Weighted clusters for the spin-1/2 J–Q model on the simplex-decorated diamond lattice, J = (1, 1), Q = 0.5

Spins 1/2 sit on the infinite diamond lattice with every site replaced by a fully connected group of sites, one for each of its bonds. Its 3D cell has eight sites (A1 to A8), and A4(1,0,0) is A4 shifted by (1,0,0) cells. Each cell's 16 bonds form two symmetry classes:
class 1, J₁ = 1: A1–A2, A1–A6, A1–A8, A2–A6, A2–A8, A3–A4, A3–A5, A3–A7, A4–A5, A4–A7, A5–A7, A6–A8 (making tetrahedra)
class 2, J₂ = 1: A1–A3, A2–A4(1,0,0), A5–A8(0,0,1), A6–A7(0,1,0) (making dimers)
H = Σ J Sᵢ·Sⱼ − Q Σ R counts each bond once, with Q = 0.5 and ħ = 1. Each cell has a term R on the rings A1–A2–A6–A8, A1–A2–A8–A6, A1–A6–A2–A8, A3–A4–A5–A7, A3–A4–A7–A5 and A3–A5–A4–A7. On a ring 1–2–3–4, R = Π₁₂Π₃₄ + Π₁₄Π₂₃, with the singlet projector Πᵢⱼ = 1/4 − Sᵢ·Sⱼ. Bound the ground-state energy per site, e.

Bounds are rounded outwards (lower ones down, upper ones up). Gaps and percentages come from the printed numbers.

Let c₁, c₂ be the means of ⟨S·S⟩ over each class and r that of ⟨R⟩ over the rings. Then e = 1.5 c₁ + 0.5 c₂ − 0.375 r. One bond has S·S = −3/4, 1/4 at total spin 0, 1, with levels −0.75, 0.25. R lies between 0 and 3/2. Term by term, e ≥ −(11/4) × 0.75 = −2.0625.

Any state bounds e from above. These repeat a unit along the given cell vectors, perhaps with commuting or disjoint gates on top, so that interval arithmetic can evaluate them on the infinite lattice.
optimized unit | repeated by | e ≤
eight unentangled spins | (1,0,0) (0,1,0) (0,0,1) | −0.375 + 10⁻⁶
one 16-site cluster | (1,0,0) (1,−1,1) (0,1,1) | −0.7577
one 16-site cluster joined by four 4-site gates | (1,0,0) (1,−1,1) (0,1,1) | −0.7705

For Anderson's cluster bound, spread one cell's total couplings, 12 for c₁, 4 for c₂ and −3 for r, over the matching terms in a cluster, to make an operator W. Averaged over its symmetry copies, ⟨W⟩ = 8e in the ground state, so e ≥ λ/8 for its lowest eigenvalue λ. The weights can be tuned, and other terms added with weights that cancel over equivalent places, since neither changes that average. These are six of 40 clusters tried with tuned weights, each the best trade-off of bound and simplicity in its size range, except IV, picked as a weaker contrast:
I, A1 with its four neighbours: A1, A3, A2, A6, A8
II, A1 with its four neighbours and four further sites: A1, A3, A2, A6, A8, A4, A5, A7, A4(1,0,0)
III, A1 with its four neighbours and six further sites: A1, A3, A2, A6, A8, A4, A5, A7, A4(1,0,0), A5(0,0,−1), A7(0,1,0)
IV, a class-1 bond with its four neighbours and six further sites: A1, A2, A6, A8, A3, A4(1,0,0), A4, A3(1,0,0), A5, A7, A5(1,0,0), A7(1,0,0)
V, A1 with its four neighbours and eight further sites: A1, A3, A2, A6, A8, A4, A5, A7, A4(1,0,0), A5(0,0,−1), A7(0,1,0), A5(1,0,0), A7(1,0,0)
VI, a class-1 bond with its four neighbours and eight further sites: A1, A2, A6, A8, A3, A4(1,0,0), A5(0,0,−1), A7(0,1,0), A4, A3(1,0,0), A5, A7, A5(1,0,0), A7(1,0,0)

The table has certified lower bounds on e, with the number of free weights in brackets. The gap is from a row's best bound to the best trial state's energy, relative to 0.7236, that state's depth below the infinite-temperature energy −0.046875.
cluster | sites | bonds by class | equal weights | tuned weights | added pair terms | added four-site terms | gap | seconds
I | 5 | 6+1 | −0.8490 | −0.8148 (1) | none free | none free | 6.1% | <0.1
II | 9 | 12+2 | −0.8303 | −0.7985 (9) | −0.7954 (17) | −0.7865 (113) | 2.2% | 2
III | 11 | 12+4 | −0.8376 | −0.7925 (5) | −0.7854 (9) | −0.7775 (53) | 0.97% | 3
IV | 12 | 18+2 | −0.8269 | −0.7984 (7) | −0.7950 (13) | −0.7864 (99) | 2.2% | 8
V | 13 | 15+4 | −0.8463 | −0.7899 (12) | −0.7842 (36) | not run | 1.9% | 7
VI | 14 | 18+4 | −0.8449 | −0.7830 (8) | −0.7802 (21) | not run | 1.3% | 3
On III, tuned weights close 67% of the gap from −0.8376, added pair terms 11% and added four-site terms 12%. The 11 sites of III beat the 12 of IV by 0.0089.

Number the sites of VI from 1 to 14. Each row's terms share its weight evenly.
for | terms | equal weight | mean in a ground state of that W | tuned weight
c₁ | 1–2 | 2/3 | −0.675 | 1.685
c₁ | 1–3, 1–4, 2–3, 2–4 | 8/3 | −0.008 | 6.14
c₁ | 3–4 | 2/3 | −0.400 | 1.334
c₁ | 5–9, 6–10 | 4/3 | −0.237 | 0.901
c₁ | 5–11, 5–12, 6–13, 6–14 | 8/3 | −0.237 | 1.802
c₁ | 9–11, 9–12, 10–13, 10–14 | 8/3 | −0.250 | 0.092
c₁ | 11–12, 13–14 | 4/3 | −0.250 | 0.046
c₂ | 1–5, 2–6 | 2 | −0.180 | 2.678
c₂ | 3–8, 4–7 | 2 | −0.582 | 1.322
r | 1–2–3–4, 1–2–4–3, 1–3–2–4 | −1 | 0.629 | −2.562
r | 5–9–11–12, 5–9–12–11, 5–11–9–12, 10–6–13–14, 10–6–14–13, 10–13–6–14 | −2 | 0.961 | −0.438
Equal weights let c₁ be −0.675 on 1–2 but −0.008 on the equivalent 1–3. Tuning gives these two terms the weights 1.7 and 1.5, and both means become −0.237 in a mixture of the tuned W's lowest states. For total Sᶻ = 0, 1, 2, 3, 4, W's lowest levels are −6.2638, −6.2627, −6.2566, −6.2539, −5.4014, and no other sector goes below the least of them. With these rounded weights, interval Cholesky factorization proves W ≥ −6.2638, so e ≥ −0.7830.

That optimum still tells apart operators that the lattice makes equivalent. Added terms equalize the set below, the best of up to four tried, using two of the 13 further free weights.
added terms | mean beforehand | weight
S·S on 5–6 | −0.038 | 0.082
S·S on 5–7, 5–8, 6–7, 6–8 | −0.047 | 0.046
S·S on 7–8 | −0.237 | −0.128
The eleven earlier weights are now 1.633, 6.278, 1.554, 0.856, 1.712, −0.022, −0.011, 2.453, 1.547, −2.485, −0.515. With this rounding, W ≥ −6.2428, so e ≥ −0.7804, a gain of 0.0026. The table's −0.7802 comes from a separate certificate, with all 21 free weights tuned to seven decimals.

The best lower bound is the table's entry for III with added four-site terms, whose certificate isn't printed. So −0.7775 ≤ e ≤ −0.7705, which is 0.3955 to 0.4025 below the unentangled state's −0.375. Diagonalizing 16 sites with periods (1,0,0) (1,−1,1) (0,1,1) gives an uncertified −0.7961, which the lower bound rules out for the infinite lattice.
uncertified mean | optimum of cluster III | best trial state | difference × coefficient in e
c₁ | −0.2385 | −0.2440 | −0.0083
c₂ | −0.1400 | −0.0856 | 0.0272
r | 0.9327 | 0.9646 | −0.0120
The last column adds up to 0.0069, which differs from cluster III's gap of 0.0070 owing to rounding.

Retuning cluster V, without added terms, at other values of Q gives these bounds, beside its uncertified means:
Q | e ≥ | c₁ | c₂ | r
−0.1 | −0.4748 | −0.13 | −0.61 | 0.38
0.1 | −0.5491 | −0.18 | −0.46 | 0.62
0.3 | −0.6588 | −0.22 | −0.29 | 0.82
0.7 | −0.9299 | −0.24 | −0.14 | 0.95
0.9 | −1.0738 | −0.24 | −0.11 | 0.97
1.3 | −1.3670 | −0.25 | −0.07 | 0.98
Used as a trial state at another Q, the original ground state has energy e + (−0.75 r)(Q − 0.5), which can't be below that row's bound. Since e ≤ −0.7705, Q = 1.3 gives r ≤ (−1.3670 + 0.7705)/(−0.6) ≤ 0.995 and Q = 0.3 gives r ≥ (−0.6588 + 0.7705)/0.15 ≥ 0.744.